A strict-correlation bound on the ground state of five electrons hopping on 11 sites of a square lattice

A finite lattice model has five spin-polarized electrons, at most one per site. The sites are A (3,0), B (0,1), C (1,1), D (2,1), E (3,1), F (4,1), G (5,1), H (1,2), J (2,2), K (3,2), L (2,3):

        A
  B C D E F G
    H J K
      L

The Coulomb pair energy 60/r is rounded to w = 60, 42, 30, 27, 21, 20, 19, 17, 15, 15, 12 at squared distances r² = 1, 2, 4, 5, 8, 9, 10, 13, 16, 17, 25. An attraction −w to D (−90 on the site itself) gives the rounded site energies v = A −42, B −30, C −60, D −90, E −60, F −30, G −20, H −42, J −60, K −42, L −30. With n_i counting the particles on site i, the Hamiltonian is Ĥ = T + Σ v_i n_i + W, where W is the total repulsion and T hops with amplitude −t = −20 along the bonds AE, BC, CD, CH, DE, DJ, EF, EK, FG, HJ, JK, JL. E₀ is its lowest eigenvalue.

Bounds are rounded outwards (lower ones down, upper ones up). Gaps come from the printed numbers.

The pair energies are
   B  C  D  E  F  G  H  J  K  L
A 19 27 42 60 42 27 21 27 30 19
B    60 30 20 15 12 42 27 19 21
C       60 30 20 15 60 42 27 27
D          60 30 20 42 60 42 30
E             60 30 27 42 60 27
F                60 19 27 42 21
G                   15 19 27 17
H                      60 30 42
J                         60 60
K                            42

Upper bounds. Without hopping, the best configuration (list of occupied sites) is ABDGL, with repulsion 19 + 42 + 27 + 19 + 30 + 12 + 21 + 20 + 30 + 17 = 237 and site energy −212, so E₀ ≤ 25. A trial vector from diagonalizing 462 states gives E₀ ≤ −54.04, with ⟨n⟩ = A 0.58, B 0.73, C 0.36, D 0.74, E 0.39, F 0.23, G 0.79, H 0.10, J 0.37, K 0.11, L 0.60. Gaps are relative to the 79.04 that hopping gains.

Lower bounds. For any potential u, Ĥ = (T + Σ (v_i + u_i) n_i) + (W − Σ u_i n_i). The first part describes free fermions, and is at least the sum of its lowest filled levels, which are rounded down here. The second is classical, and is at least its minimum over the 462 configurations.
1. Take u = 0. The filled levels sum to −120.09 − 83.40 − 75.51 − 64.73 − 44.51 = −388.24. The classical minimum is 233, at ABGKL. So E₀ ≥ −155.24 (gap 128%).
2. Take u = −v, which leaves bare hopping. The filled levels sum to −53.58 − 33.94 − 23.58 − 14.94 + 0.00 = −126.04. The classical minimum is 237 − 212 = 25, at ABDGL. So E₀ ≥ −101.04 (gap 59%).
3. Take the mean field of the trial occupations, Σ_{j≠i} w_ij ⟨n_j⟩, rounded and shifted: u = (44, 12, 81, 71, 91, 73, 0, 81, 89, 85, 26). The filled levels sum to −44.96 − 26.86 − 24.29 − 12.90 − 6.57 = −115.58. The classical minimum is 318 − 364 = −46, at ACFHK. So E₀ ≥ −161.58 (gap 136%).
4. Maximize over u, which is Kohn–Sham theory with the strictly correlated functional, and round: u = (21, 3, 51, 68, 52, 33, 0, 40, 62, 38, 15). The filled levels sum to −63.53 − 44.49 − 35.50 − 29.28 − 21.06 = −193.86. The classical minimum is 269 − 140 = 129, at ABDFL (tied with 9 others). So E₀ ≥ −64.86 (gap 14%).

Before u is rounded, mixtures of the free ground states and of the classical minima share one density, A 0.57, B 0.75, C 0.39, D 0.63, E 0.43, F 0.29, G 0.71, H 0.14, J 0.38, K 0.17, L 0.54 (uncertified). The determinant of the filled levels is itself a trial state, with energy at most −50.8. The gap of 10.82 has two sources: the trial vector lies 2.36 above step 4's sum of levels and 8.46 above its classical minimum. Eight of the vector's likeliest configurations are
configuration | repulsion W | Σu | W − Σu above its minimum | probability
ABDGL | 237 | 107 | 1 | 0.119
BDEGL | 267 | 138 | 0 | 0.086
ABDGJ | 283 | 154 | 0 | 0.078
ACDGL | 284 | 155 | 0 | 0.051
BDEGJ | 320 | 185 | 6 | 0.047
ABDFL | 269 | 140 | 0 | 0.041
CDEGL | 316 | 186 | 1 | 0.032
ACDGJ | 339 | 202 | 8 | 0.026

Changing the hopping, with u optimized anew and each gap relative to that hopping's gain:
t | E₀ ≥, with u = 0 | E₀ ≥, best u | E₀ ≤ | gap
1 | −79.4 | 24.591 | 24.677 | 27%
3 | −82.2 | 21.36 | 22.15 | 28%
10 | −105.0 | −7.74 | −1.84 | 22%
20 | −155.3 | −64.86 | −54.04 | 14%
30 | −214.3 | −125.50 | −112.35 | 9.6%
100 | −649.0 | −562.66 | −545.56 | 3.0%